Ground-space overlaps and the gap of the q-deformed AKLT chain at q = 4

On an infinite chain with the spin-1 states |+⟩, |0⟩, |−⟩, Ω has amplitudes ⋯A(s₁)A(s₂)⋯, where
A(+) = [[0,17], [0,0]]
A(0) = [[1,0], [0,−16]]
A(−) = [[0,0], [−4,0]]
In H = Σhᵢ, each h projects 2 adjacent sites on the kernel of their density matrix in Ω. Bound the bulk gap Δ.

All bounds are rounded outwards (lower ones down, upper ones up). Percentages come from the printed bounds.

The entries of A(s₁)A(s₂) give the 2-site states that occur in Ω:
(1,1): −68|+−⟩ + |00⟩
(1,2): −272|+0⟩ + 17|0+⟩
(2,1): 64|0−⟩ − 4|−0⟩
(2,2): 256|00⟩ − 68|−+⟩
They span 4 of 9 dimensions. Products of length 2 span all 2×2 matrices and 3 sites have exactly 4 zero-energy states. So on any longer stretch those differ only by their end indices, and Ω is the infinite chain's only one.

Lower bounds. Let εₘ be the least nonzero level of m consecutive terms with open ends. Terms more than 1 apart commute, so their products are ≥ 0, and ‖h‖ ≤ 1. Squaring the block and adding its translates, as Knabe did, then gives Δ ≥ (mεₘ − 1)/(m − 1). A semidefinite program also finds a γ for which H² − γH splits into positive m-term pieces and positive distant products, so Δ ≥ γ.
m | largest matrix | εₘ ≥ | Knabe | unknowns in the program | γ | seconds
2 | 7 | 0.9377 | 0.8754 | 5 | 0.8754 | 0.02
3 | 19 | 0.9146 | 0.8719 | 59 | 0.882753 | 0.04
4 | 51 | 0.9036 | 0.871 | 525 | 0.882805 | 0.2
5 | 141 | 0.8975 | 0.871 | – | not run | 0.04
6 | 393 | 0.8937 | 0.872 | – | not run | 0.3

The transfer map E(X) = ΣA(s)XA(s)ᵀ is [[1,289], [16,256]] on X₁₁,X₂₂ and −16 on X₁₂ (likewise transposed). From (x + 16)³(x − 273) = 0 its top eigenvalue is λ = 273, with left eigenvector L = diag(1, 17) and right R = diag(17, 16). The next in modulus is −16, so the correlation length is 0.352.

Inner products of n-site ground states are entries of Eⁿ, here block by block:
E²: [[4625,74273], [4112,70160]]; 256
They fix δ = ‖G_XY G_YZ − G_XYZ‖, where G projects on the zero-energy states of adjacent stretches X, Y, Z. Following Fannes, Nachtergaele and Werner, cover the chain by blocks XY of m terms, s = |X| = |Z| sites apart. Each is at least εₘ(1 − G), and those projectors add up to an operator with gap at least 1 − 2δ. Averaging over the s placements gives Δ ≥ (s/m)εₘ(1 − 2δ):
2+1+2 sites: δ ≤ 0.0621, Δ ≥ (2/2)·0.9377·0.8758 ≥ 0.821
2+2+2 sites: δ ≤ 0.00363, Δ ≥ (2/3)·0.9146·0.99274 ≥ 0.605
3+2+3 sites: δ ≤ 0.00344, Δ ≥ (3/4)·0.9036·0.99312 ≥ 0.673
3+3+3 sites: δ ≤ 0.000202, Δ ≥ (3/5)·0.8975·0.999596 ≥ 0.538
4+3+4 sites: δ ≤ 0.000202, Δ ≥ (4/6)·0.8937·0.999596 ≥ 0.595
Nachtergaele's martingale method instead sorts an excitation by the leftmost site Z at which it leaves the ground space. If YZ has n sites and m terms, X is infinite and δ√n < 1, then Δ ≥ εₘ(1 − δ√n)²/m:
∞+2+1 sites: δ ≤ 0.00354, δ√3 ≤ 0.007, Δ ≥ 0.9377·0.993²/2 ≥ 0.462
∞+3+1 sites: δ ≤ 0.000208, δ√4 ≤ 0.001, Δ ≥ 0.9146·0.999²/3 ≥ 0.304
∞+4+1 sites: δ ≤ 0.000013, δ√5 ≤ 0.001, Δ ≥ 0.9036·0.999²/4 ≥ 0.225
∞+5+1 sites: δ ≤ 0.000001, δ√6 ≤ 0.001, Δ ≥ 0.8975·0.999²/5 ≥ 0.179
∞+6+1 sites: δ ≤ 0.000001, δ√7 ≤ 0.001, Δ ≥ 0.8937·0.999²/6 ≥ 0.148

One site has density matrix [[16,0,0], [0,241,0], [0,0,16]]/273. A single mode Σₓe^(ikx)(Oₓ − ⟨O⟩)Ω is orthogonal to Ω, so Δ is at most its energy f/S, where f and S are the Fourier sums over all x of ⟨O₀†HOₓ⟩ and of the connected Cₓ = ⟨O₀†Oₓ⟩. Cₓ and S come from unrounded values. Leaving out each O that repeats a bound:
O | ⟨O⟩ | C₀, C₁, C₂ | f | k | S | Δ ≤
Sᶻ | 0 | 32/273, −0.0620, 0.00364 | 0.1099 − 0.1099 cos k | π | 64/257 | 0.883
|+⟩⟨+| | 16/273 | 0.0552, −0.00343, 0.000201 | 0.0550 − 0.000428 cos k | π | 0.0625 | 0.887
|+⟩⟨0| | 0 | 241/273, −0.00343, 0.000201 | 0.883 + 0.0962 cos k | π | 62449/70161 | 0.884
|+⟩⟨−| | 0 | 16/273, 0, 0 | 0.117 − 0.000428 cos k | 0 | 16/273 | 1.99
|0⟩⟨+| | 0 | 16/273, −0.00343, 0.000201 | 0.0618 − 0.000453 cos k | π | 0.0659 | 0.945
|0⟩⟨0| | 241/273 | 0.103, 400/8281, −0.00283 | 0.1099 + 0.1082 cos k | 2π/3 | 0.05835 | 0.957
Optimizing a plane wave of one tensor that replaces the A's on 1, 2, 3, 4, 5 sites (8, 24, 72, 216, 648 parameters, 1 s) gives Δ ≤ 0.88299, 0.882806, 0.882806, 0.882806, 0.882806 at k = π.

So 0.882805 ≤ Δ ≤ 0.882806, a width of under 0.001% of the upper bound. Overlapping blocks reach 93% of the upper bound, and the martingale method 52%.